Bounds on the torsion barrier of HPSH

HPSH is a chain H–P–S–H′ with dihedral angle τ (0° is cis), with z pointing from P to S and H in the yz plane on the +y side. The geometries, and the symmetries whose lowest states are wanted, are (each labelled in its own group):
τ | P–H | P–S | S–H′ | ∠HPS | ∠H′SP | state | configuration
0° | 1.43 Å | 2.14 Å | 1.35 Å | 95° | 100° | ²A″ in Cs | 11a′² 12a′² 13a′² 3a″² 4a″¹
90° | 1.44 Å | 2.16 Å | 1.36 Å | 98° | 96° | ²A in C₁ | 13a² 14a² 15a² 16a² 17a¹
180° | 1.43 Å | 2.12 Å | 1.35 Å | 91° | 95° | ²A″ in Cs | 11a′² 12a′² 3a″² 13a′² 4a″¹

At each geometry Ĥ is the Coulomb Hamiltonian of 9 electrons (24 more are frozen) in 8 orbitals: the highest occupied orbitals of restricted Hartree–Fock in cc-pVTZ, and the virtual combinations that complete the STO-3G space by largest overlap. Its rounded integrals define a finite-basis problem, not the continuum one. Bound the energy differences, in mEh, from k Lanczos steps on each Hartree–Fock (HF) determinant. Bounds are rounded outwards. Widths are taken from the printed bounds; other table entries, intermediate steps and diagnostics use unrounded values.

As exceptions, Ritz differences, bounds on differences and percentages based on them come from bounds that are already rounded. The percentage after “at least” is rounded down.

Count each spectrum from its own HF energy (−739.453 Eh at 180°), so that the first Lanczos element is a₁ = 0. Later diagonal elements are a_k, and off-diagonal ones b_k. β is the second level rounded down, proved by an untimed Cholesky factorization of the whole matrix with its lowest state lifted. Percentages are the largest uncertified weights of excitations.
τ | HF energy | states | second level | β | largest part of b₁² | b₁ | a₂ | b₂
0° | 3.69572 | 1148 | 89% 3a″ → 4a″ | 143 | 17% 11a′ 12a′ → 15a′ 16a′ | 198.21 | 1193.54 | 347.58
90° | 8.66386 | 2352 | 83% 16a → 17a | 62 | 22% 13a² → 19a² | 193.39 | 1177.79 | 323.75
180° | 0 | 1148 | 89% 3a″ → 4a″ | 146 | 23% 11a′² → 15a′² | 196.79 | 1188.87 | 348.13

The lowest Ritz value U is an upper bound, and Temple's U − σ²/(β − U) a lower one. Lehmann's, the best from the same moments, is the lowest level after adding the diagonal element that makes β an eigenvalue. Take k = 2. At 180°, U = 1188.87/2 − √(1188.87²/4 + 196.79²) ≈ −31.73, with the residual σ = 348.13×31.73/√(196.79² + 31.73²) = 55.42, so Temple gives −31.73 − 55.42²/177.73 ≈ −49.1. Lehmann's extra element is 146 + 348.13²/(1188.87 − 146 + 196.79²/146) = 238.6, which gives −47.7. At 90°, U = 1177.79/2 − √(1177.79²/4 + 193.39²) ≈ −30.94, with the residual σ = 323.75×30.94/√(193.39² + 30.94²) = 51.15, so Temple gives −30.94 − 51.15²/92.94 ≈ −59.1. Lehmann's extra element is 62 + 323.75²/(1177.79 − 62 + 193.39²/62) = 123.0, which gives −57.3.

To enclose the difference between 90° and 180° (uncertified, 10.23), start from that of the HF energies, add a bound on the first one's correlation energy, and subtract the opposite bound on the second's. The correlation energies shown use Lehmann's bound:
k | ms | correlation, 180° | correlation, 90° | Ritz difference (no bound) | Temple | Lehmann | width/difference
1 | 6 | [−265.3, 0] | [−603.3, 0] | 8.7 | [−594.7, 274.0] | [−594.7, 274.0] | 85
2 | 12 | [−47.7, −31.7] | [−57.3, −30.9] | 9.5 | [−18.8, 26.9] | [−17.0, 25.5] | 4.2
3 | 18 | [−37.1, −33.6] | [−37.9, −32.5] | 9.76 | [2.9, 14.4] | [4.3, 13.3] | 0.88
4 | 24 | [−35.4, −34.2] | [−34.5, −33.0] | 9.86 | [7.7, 11.8] | [8.3, 11.1] | 0.27
6 | 36 | [−34.83, −34.59] | [−33.38, −33.16] | 10.09 | [9.69, 10.86] | [9.87, 10.34] | 0.046
8 | 48 | [−34.769, −34.720] | [−33.223, −33.192] | 10.19 | [10.137, 10.393] | [10.160, 10.241] | 0.0079
10 | 60 | [−34.764, −34.757] | [−33.203, −33.196] | 10.22 | [10.212, 10.259] | [10.217, 10.232] | 0.0015

Against the uncertified −34.76 and −33.20, the printed upper bounds at k = 4 are off by 0.56 and 0.2, which cancel to 0.36 in their difference. In the enclosure they add, along with Lehmann's 0.64 and 1.3, to 2.7 before its own rounding. The first row to prove that 90° lies above 180° is k = 3. Correlation within this space raises the difference by at least 17%.

τ | largest weights (uncertified) | correlation, k = 10 | above 180° | kJ/mol | CCSD(T), kJ/mol
0° | 96% ROHF | [−35.137, −35.128] | [3.315, 3.332] | [8.70, 8.75] | 10.7
90° | 97% ROHF | [−33.203, −33.196] | [10.217, 10.232] | [26.82, 26.87] | 32.6
180° | 96% ROHF | [−34.764, −34.757] | 0 | 0 | 0

No other symmetry of the same spin in this space falls below these bounds. So in this model any path from 180° through the 90° geometry climbs at least 26.82 kJ/mol; other paths are not bounded. The last column, uncertified, correlates the valence electrons in all of cc-pVTZ. It puts 90° 21% above the middle of its interval, an effect of the small space that the bounds do not cover.